Weighted clusters for the spin-1/2 Heisenberg model in a field on a bond-depleted body-centred cubic lattice, J = (1, 1, 1, 1), h = 2.5

Spins 1/2 sit on an infinite body-centred cubic lattice with 2/5 of its bonds removed. Its 3D cell has five sites (A1, A2, B1, B2, C), and A2(1,1,0) is A2 shifted by (1,1,0) cells. Each cell's twelve bonds form four symmetry classes:
class 1, J₁ = 1: A1–A2, A1–A2(1,1,0) (making chains)
class 2, J₂ = 1: B1–C, B1–C(−1,−1,0), B2–C(0,0,−1), B2–C(−1,−1,−1) (making one-dimensional strands)
class 3, J₃ = 1: A1–A2(1,0,0), A1–A2(0,1,0) (making chains)
class 4, J₄ = 1: A1–B1, A1–B1(−1,1,0), A2–B2, A2–B2(−1,1,0) (making chains)
H = Σ J Sᵢ·Sⱼ − h Σ Sᶻᵢ counts each bond once, with h = 2.5 and ħ = 1. Bound the ground-state energy per site, e.

Bounds are rounded outwards (lower ones down, upper ones up), and the levels in the term-by-term sum down. Unless stated otherwise, gaps and percentages come from the printed numbers.

Let c₁, c₂, c₃, c₄ be the means of ⟨S·S⟩ over each class and m(A), m(B), m(C) those of ⟨Sᶻ⟩ over each letter's sites. Then e = 0.4 c₁ + 0.8 c₂ + 0.4 c₃ + 0.8 c₄ − m(A) − m(B) − 0.5 m(C). Let each bond take the field (5/12)|J| from an A site, 0.625 |J| from a B site and 0.625 |J| from a C site. One bond splits by its total Sᶻ, with levels −0.75, 0.25, −1/6, 2/3 in classes 1 and 3; −0.75, 0.25, −0.375, 0.875 in class 2; −0.25 ± √(0.5² + (5/48)²), −13/48, 37/48 in class 4. Term by term, e ≥ −(8/5) × 0.75 − (4/5) × 0.7608 > −1.8087.

Any state bounds e from above. These repeat a unit along the given cell vectors, perhaps with commuting or disjoint gates on top, so that interval arithmetic can evaluate them on the infinite lattice.
optimized unit | repeated by | e ≤
ten unentangled spins | (1,1,−2) (1,0,0) (0,1,0) | −0.9421
ten spins with 24 commuting gates exp(−iθSᶻSᶻ), one a bond, in local axes | (1,1,−2) (1,0,0) (0,1,0) | −1.0107
one 10-site cluster | (1,1,−2) (1,0,0) (0,1,0) | −0.9686
one 10-site cluster joined by two 4-site and one 2-site gate | (1,1,−2) (1,0,0) (0,1,0) | −0.9914

For Anderson's cluster bound, spread one cell's total couplings, 2 for c₁, 4 for c₂, 2 for c₃, 4 for c₄, −5 for m(A), −5 for m(B) and −2.5 for m(C), over the matching terms in a cluster, to make an operator W. Averaged over its symmetry copies, ⟨W⟩ = 5e in the ground state, so e ≥ λ/5 for its lowest eigenvalue λ. The weights can be tuned, and other terms added with weights that cancel over equivalent places, since neither changes that average. These are five of 38 clusters tried with tuned weights, each the best trade-off of bound and simplicity in its size range, except IV, picked as a weaker contrast:
I, a class-4 bond with seven of its eight neighbours: A1, B1, A2(1,0,0), A1(1,−1,0), B1(−1,1,0), A2, A2(1,1,0), C, C(−1,−1,0)
II, a class-4 bond with its eight neighbours and one further site: A1, B1, A2(1,0,0), A1(1,−1,0), B1(−1,1,0), A2(0,1,0), C, C(−1,−1,0), B2(0,0,1), A2, A2(1,1,0)
III, a class-4 bond with its eight neighbours and two further sites: A1, B1, A2(1,0,0), A1(1,−1,0), B1(−1,1,0), A2(0,1,0), A2, A2(1,1,0), B2(0,1,0), C, C(−1,−1,0), B2(0,0,1)
IV, a square with eight of its 14 neighbours: A1, B1, A1(1,−1,0), A2(1,0,0), B2(1,0,0), B2(0,1,0), A2(0,1,0), A2(2,−1,0), A1(1,0,0), A1(0,−1,0), C, C(−1,−1,0)
V, a class-4 bond with its eight neighbours and four further sites: A1, B1, A2(1,0,0), A1(1,−1,0), B1(−1,1,0), A2(0,1,0), A2, A2(1,1,0), B2(0,1,0), C, C(−1,−1,0), B2(0,0,1), A1(1,0,0), A1(0,−1,0)

The table has certified lower bounds on e, with the number of free weights in brackets. The gap is from a row's best bound to the best trial state's energy, relative to that energy's magnitude, 1.0107.
cluster | sites | bonds by class | equal weights | tuned weights | added pair terms | added three-site terms | gap | seconds
I | 9 | 2+2+2+3 | −1.3950 | −1.1206 (7) | −1.1108 (17) | −1.1084 (44) | 9.7% | 1
II | 11 | 2+4+3+3 | −1.3780 | −1.0869 (11) | −1.0766 (35) | −1.0745 (119) | 6.3% | 20
III | 12 | 2+4+3+5 | −1.2876 | −1.0859 (14) | −1.0737 (48) | −1.0714 (185) | 6.0% | 48
IV | 12 | 2+2+4+6 | −1.4214 | −1.1128 (7) | −1.0969 (19) | −1.0955 (59) | 8.4% | 7
V | 14 | 4+4+5+5 | −1.2389 | −1.0822 (17) | −1.0665 (67) | not run | 5.5% | 59
On V, tuned weights close 69% of the gap from −1.2389 and added pair terms 6.9%. The 11 sites of II beat the 12 of IV by 0.021.

Number the sites of II from 1 to 11. Each row's terms share its weight evenly.
for | terms | equal weight | mean in a ground state of that W | tuned weight
c₁ | 1–10, 1–11 | 2 | −0.353 | 2
c₂ | 2–7, 2–8 | 2 | −0.149 | 3.17
c₂ | 7–9, 8–9 | 2 | −0.397 | 0.83
c₃ | 1–3 | 2/3 | −0.283 | 0.97
c₃ | 1–6 | 2/3 | −0.282 | 0.95
c₃ | 3–4 | 2/3 | −0.382 | 0.08
c₄ | 1–2 | 4/3 | −0.269 | 2.32
c₄ | 1–5 | 4/3 | −0.361 | 0.89
c₄ | 2–4 | 4/3 | −0.488 | 0.79
m(A) | 1 | −5/6 | −0.343 | −3.38
m(A) | 3 | −5/6 | 0.399 | −0.34
m(A) | 4 | −5/6 | −0.204 | −0.36
m(A) | 6 | −5/6 | 0.485 | −0.29
m(A) | 10, 11 | −5/3 | 0.464 | −0.63
m(B) | 2 | −5/3 | 0.271 | −4.15
m(B) | 5 | −5/3 | 0.463 | −0.35
m(B) | 9 | −5/3 | 0.160 | −0.5
m(C) | 7, 8 | −2.5 | 0.170 | −2.5
Equal weights let m(A) be −0.343 on site 1 but 0.485 on the equivalent site 6. Tuning gives these two terms the weights −3.4 and −0.29, and both means become 0.161 in a mixture of the tuned W's lowest states. For total Sᶻ = −1/2, 1/2, 3/2, 5/2, 7/2, W's lowest levels are −5.2518, −5.3700, −5.4361, −5.4339, −5.3207, and no other sector goes below the least of them. With these rounded weights, interval Cholesky factorization proves W ≥ −5.4361, so e ≥ −1.0873. The table's −1.0869 comes from a separate certificate, with the weights tuned to seven decimals.

That optimum still tells apart operators that the lattice makes equivalent. Added terms equalize the sets (a), (b) and (c) in turn, each the best of up to four tried, using three of the 24 further free weights.
set | added terms | mean just before its turn | weight
(a) | SˣSˣ + SʸSʸ on 2–10, 2–11 | 0.168 | −0.55
(a) | SˣSˣ + SʸSʸ on 5–10, 5–11 | 0.224 | 0.55
(b) | SˣSˣ + SʸSʸ on 1–7, 1–8 | 0.168 | −0.7
(b) | SˣSˣ + SʸSʸ on 4–7, 4–8 | 0.211 | 0.7
(c) | SˣSˣ + SʸSʸ on 1–4 | 0.196 | −0.31
(c) | SˣSˣ + SʸSʸ on 3–6 | 0.243 | 0.31
The 18 earlier weights are now 2, 3.28, 0.72, 1, 0.99, 0.01, 2.02, 1, 0.98, −3.4, −0.28, −0.41, −0.28, −0.63, −4.28, −0.29, −0.43, −2.5. With this rounding, W ≥ −5.3982, so e ≥ −1.0797, a gain of 0.0076. With unrounded weights, the three steps bring 43%, 37% and 20% of the gain. The table's −1.0766 comes from a separate certificate, with all 35 free weights tuned to seven decimals.

The best lower bound is the table's entry for V with added pair terms, whose certificate isn't printed. So −1.0665 ≤ e ≤ −1.0107, which is 0.0686 to 0.1244 below the unentangled state's −0.9421.
uncertified mean | optimum of cluster V | best trial state | difference × coefficient in e
c₁ | −0.2648 | −0.2375 | 0.0109
c₂ | −0.2086 | −0.1317 | 0.0615
c₃ | −0.2548 | −0.2375 | 0.0069
c₄ | −0.2020 | −0.1772 | 0.0198
m(A) | 0.1562 | 0.1563 | −0.0001
m(B) | 0.2563 | 0.2912 | −0.0349
m(C) | 0.2352 | 0.2521 | −0.0085
The last column adds up to 0.0556, which differs from cluster V's gap of 0.0558 owing to rounding.

Retuning cluster III, without added terms, at other values of h gives these bounds, beside some of its uncertified means:
h | e ≥ | m(A) | m(B) | m(C)
1 | −0.8813 | 0.06 | 0.09 | 0.05
1.5 | −0.9257 | 0.09 | 0.14 | 0.09
2 | −0.9939 | 0.13 | 0.20 | 0.17
3 | −1.2040 | 0.19 | 0.31 | 0.30
3.5 | −1.3450 | 0.23 | 0.38 | 0.39
4.5 | −1.7116 | 0.33 | 0.47 | 0.49
Used as a trial state at another h, the original ground state has energy e + (−0.4 m(A) − 0.4 m(B) − 0.2 m(C))(h − 2.5), which can't be below that row's bound. Since e ≤ −1.0107, h = 3.5 gives 0.4 m(A) + 0.4 m(B) + 0.2 m(C) ≤ (−1.3450 + 1.0107)/(−1) ≤ 0.335 and h = 1 gives 0.4 m(A) + 0.4 m(B) + 0.2 m(C) ≥ (−0.8813 + 1.0107)/1.5 ≥ 0.086.